A quantum dot of 24 unit cubes in three layers

Layer 1:
· · · · ·
· A B · ·
· C D E ·
· F · · ·

Layer 2:
· G H · ·
I J K L M
N O P Q ·
· · · · ·

Layer 3:
· · · · ·
· R S T ·
· U V W ·
· · X · ·

Layers are stacked along z, with x to the right and y up the page. Bound the lowest eigenvalue λ of the continuum −∇² in the union of A to X, with ψ = 0 on its surface. Which shared faces matter most to the lower bound?

Bounds are rounded outwards (lower ones down, upper ones up). Gaps and losses come from the printed bounds.

Enlarging the dot lowers λ, so the enclosing 5×4×3 box gives λ ≥ π²(1/25 + 1/16 + 1/9) ≥ 2.108. The ball of the same volume 24, with a radius just under 1.7895, lies lower too (Faber–Krahn), so λ ≥ π²/1.7895² ≥ 3.082. Along a wall-to-wall chord of length ℓ, the kinetic energy is at least π²/ℓ² per unit probability. Summed over the axis-parallel chords through a point, 1/ℓ² is 1/25 + 1/9 + 1/9 = 59/225 in J and K; 1/16 + 1/9 + 1/9 = 41/144 in O and P; 1/9 + 1/9 + 1/9 = 1/3 in C, S and V; 1/16 + 1/9 + 1/4 = 61/144 in Q; 1/9 + 1/9 + 1/4 = 17/36 in A, D, R, U and W; 1/25 + 1/4 + 1/4 = 27/50 in L; and no less in B, E, F, G, H, I, M, N, T and X. So λ ≥ 59π²/225 ≥ 2.588.

A plane section, which costs at least its own lowest level (certified separately), can replace two of the chords. Each cube then pays for its section and for the chord normal to it.

normal | sections and their lower bounds | a cheapest cube | λ ≥
x | ACFGJORU, BDHKPSVX 3.20; ELQTW 4.69; IN 12.33; M 19.73 | J: 3.20 + π²/25 | 3.59
y | CDENOPQUVW 2.10; ABIJKLMRST 2.55; GH 12.33; F, X 19.73 | C: 2.10 + π²/9 | 3.19
z | GHIJKLMNOPQ 2.27; RSTUVWX 3.26; ABCDEF 4.47 | J: 2.27 + π²/9 | 3.36

The inscribed 2×2×3 box ABCDJKOPRSUV gives λ ≤ 11π²/18 ≤ 6.032. A better trial state mixes the normalized ground states of four boxes, each extended by zero: u₁ on ABCDJKOPRSUV (2×2×3, level 6.032), u₂ on JKLOPQRSTUVW (3×2×2, level 6.032), u₃ on CDEOPQUVW (3×1×3, level 12.07) and u₄ on GHJKOP (2×3×1, level 13.44). Where they overlap, (∫uᵢuⱼ, ∫∇uᵢ·∇uⱼ) is (0.656, 3.06) for u₁u₂; (0.486, 2.27) for u₁u₃ and u₂u₃; (0.580, 2.71) for u₁u₄; (0.394, 1.84) for u₂u₄; (0.207, 0.684) for u₃u₄. These are rounded to the safe side, and ψ = 10u₁ + 10u₂ + u₃ + u₄ has ∫ψ² ≥ 372.534 and ∫|∇ψ|² ≤ 2027.078, so λ ≤ 5.442.

Hersch's method gives each shared face its own number p, and adds p∫ψ² over that face to the energy on one side and −p∫ψ² on the other, which changes nothing in total. Each cube then separates into intervals with these Robin coefficients at their ends (∞ at walls), and λ is at least the lowest cube's level. The table gives each interval's two coefficients and its ground state, with rounded constants and coordinates measured within the cube, and adds up the exact levels, each rounded down.

cube | x ends: ground state | y | z | level ≥
A | (∞, −0.3): sin(1.35x) | (0.3, ∞): sin(1.74(1−y)) | (∞, −1.1): sinh(0.553z) | 1.82 + 3.03 − 0.31 = 4.54
B | (0.3, ∞): sin(1.74(1−x)) | (−0.1, ∞): sin(1.50(1−y)) | (∞, −1.3): sinh(0.978z) | 3.03 + 2.26 − 0.96 = 4.33
C | (∞, 0): sin(πx/2) | (3.9, −0.3): sin(1.03y + 0.26) | (∞, −0.7): sin(0.921z) | 2.46 + 1.05 + 0.84 = 4.35
D | (0, 1.8): cos(1.04x) | (∞, 0.1): sin(1.63y) | (∞, −0.8): sin(0.759z) | 1.09 + 2.66 + 0.57 = 4.32
E | (−1.8, ∞): sinh(1.68(1−x)) | (∞, ∞): sin(πy) | (∞, −1.7): sinh(1.55z) | −2.82 + 9.86 − 2.42 = 4.62
F | (∞, ∞): sin(πx) | (∞, −3.9): sinh(3.90y) | (∞, ∞): sin(πz) | 9.86 − 15.19 + 9.86 = 4.53
G | (∞, −0.3): sin(1.35x) | (−2.7, ∞): sinh(2.67(1−y)) | (∞, ∞): sin(πz) | 1.82 − 7.16 + 9.86 = 4.52
H | (0.3, ∞): sin(1.74(1−x)) | (−2.9, ∞): sinh(2.88(1−y)) | (∞, ∞): sin(πz) | 3.03 − 8.31 + 9.86 = 4.58
I | (∞, −2.9): sinh(2.88x) | (0.3, ∞): sin(1.74(1−y)) | (∞, ∞): sin(πz) | −8.31 + 3.03 + 9.86 = 4.58
J | (2.9, −0.2): sin(1.04x + 0.34) | (0.1, 2.7): sin(1.23(1−y) + 0.43) | (1.1, 1): cos(1.33z − 0.69) | 1.07 + 1.50 + 1.77 = 4.34
K | (0.2, 1.4): cos(1.09x − 0.18) | (0, 2.9): cos(1.18y) | (1.3, 0.8): cos(1.32z − 0.78) | 1.18 + 1.40 + 1.74 = 4.32
L | (−1.4, 3.9): sinh(1.30(1−x) + 0.35) | (0, ∞): cos(πy/2) | (∞, 0.7): sin(1.92z) | −1.69 + 2.46 + 3.68 = 4.45
M | (−3.9, ∞): sinh(3.90(1−x)) | (∞, ∞): sin(πy) | (∞, ∞): sin(πz) | −15.19 + 9.86 + 9.86 = 4.53
N | (∞, −2.7): sinh(2.67x) | (∞, −0.3): sin(1.35y) | (∞, ∞): sin(πz) | −7.16 + 1.82 + 9.86 = 4.52
O | (2.7, −0.3): sin(0.927x + 0.33) | (∞, −0.1): sin(1.50y) | (0.7, 0.7): cos(1.12z − 0.56) | 0.85 + 2.26 + 1.25 = 4.36
P | (0.3, 0.9): cos(1.01x − 0.29) | (∞, 0): sin(πy/2) | (0.8, 0.2): cos(0.926z − 0.71) | 1.02 + 2.46 + 0.85 = 4.33
Q | (−0.9, ∞): sin(0.542(1−x)) | (∞, 0): sin(πy/2) | (1.7, 0.4): cos(1.25z − 0.94) | 0.29 + 2.46 + 1.55 = 4.30
R | (∞, −0.3): sin(1.35x) | (0.1, ∞): sin(1.63(1−y)) | (−1, ∞): (1−z) | 1.82 + 2.66 = 4.48
S | (0.3, 0.7): cos(0.945x − 0.31) | (0.2, ∞): sin(1.69(1−y)) | (−0.8, ∞): sin(0.759(1−z)) | 0.89 + 2.85 + 0.57 = 4.31
T | (−0.7, ∞): sin(0.921(1−x)) | (0.1, ∞): sin(1.63(1−y)) | (−0.7, ∞): sin(0.921(1−z)) | 0.84 + 2.66 + 0.84 = 4.34
U | (∞, −0.5): sin(1.17x) | (∞, −0.1): sin(1.50y) | (−0.7, ∞): sin(0.921(1−z)) | 1.35 + 2.26 + 0.84 = 4.45
V | (0.5, 0.8): cos(1.08x − 0.44) | (3.9, −0.2): sin(1.11y + 0.28) | (−0.2, ∞): sin(1.43(1−z)) | 1.15 + 1.24 + 2.05 = 4.44
W | (−0.8, ∞): sin(0.759(1−x)) | (∞, −0.1): sin(1.50y) | (−0.4, ∞): sin(1.26(1−z)) | 0.57 + 2.26 + 1.59 = 4.42
X | (∞, ∞): sin(πx) | (∞, −3.9): sinh(3.90y) | (∞, ∞): sin(πz) | 9.86 − 15.19 + 9.86 = 4.53

Hence λ ≥ 4.30, set by Q, which beats the planes' 3.59. Subdividing tightens this. Each row below uses the optimal p on its grid for the lower bound, and Rayleigh–Ritz with piecewise triquadratic functions for the upper one. Graded parts grow as 1:3:5 from both ends.

parts per side | numbers p | functions | lower | upper | gap/upper | time
1 | 39 | 85 | 4.38 | 4.78 | 8.4% | 10 ms
2 equal | 444 | 1059 | 4.47 | 4.71 | 5.1% | 90 ms
4 equal | 4080 | 10279 | 4.56 | 4.69 | 2.8% | 1.4 s
4 graded | 4080 | 10279 | 4.600 | 4.678 | 1.7% | 1.5 s
6 graded | 14364 | 36875 | 4.633 | 4.673 | 0.86% | 15 s

The undivided cubes give 4.380 with optimal p. Here one face at a time is held at p = 0, a plain Neumann cut, and the others are re-optimized.

face | size of its best p | λ ≥ | loss
H–K | 2.94 | 4.063 | 0.317
G–J | 2.73 | 4.170 | 0.210
I–J | 2.94 | 4.188 | 0.192
B–K | 1.29 | 4.201 | 0.179
K–L | 1.37 | 4.210 | 0.170
V–X | 3.92 | 4.253 | 0.127
N–O | 2.73 | 4.263 | 0.117
A–J | 1.16 | 4.267 | 0.113
J–R | 1.09 | 4.274 | 0.106
K–S | 0.74 | 4.285 | 0.095
P–Q | 0.92 | 4.304 | 0.076
D–P | 0.77 | 4.322 | 0.058
C–F | 3.92 | 4.336 | 0.044
D–E | 1.79 | 4.345 | 0.035

No other face costs more than the last row. The largest p, 3.92 at C–F (tied with two others), isn't the most needed: its two cubes hold 2.5% of the best trial state, and those of H–K hold 20%.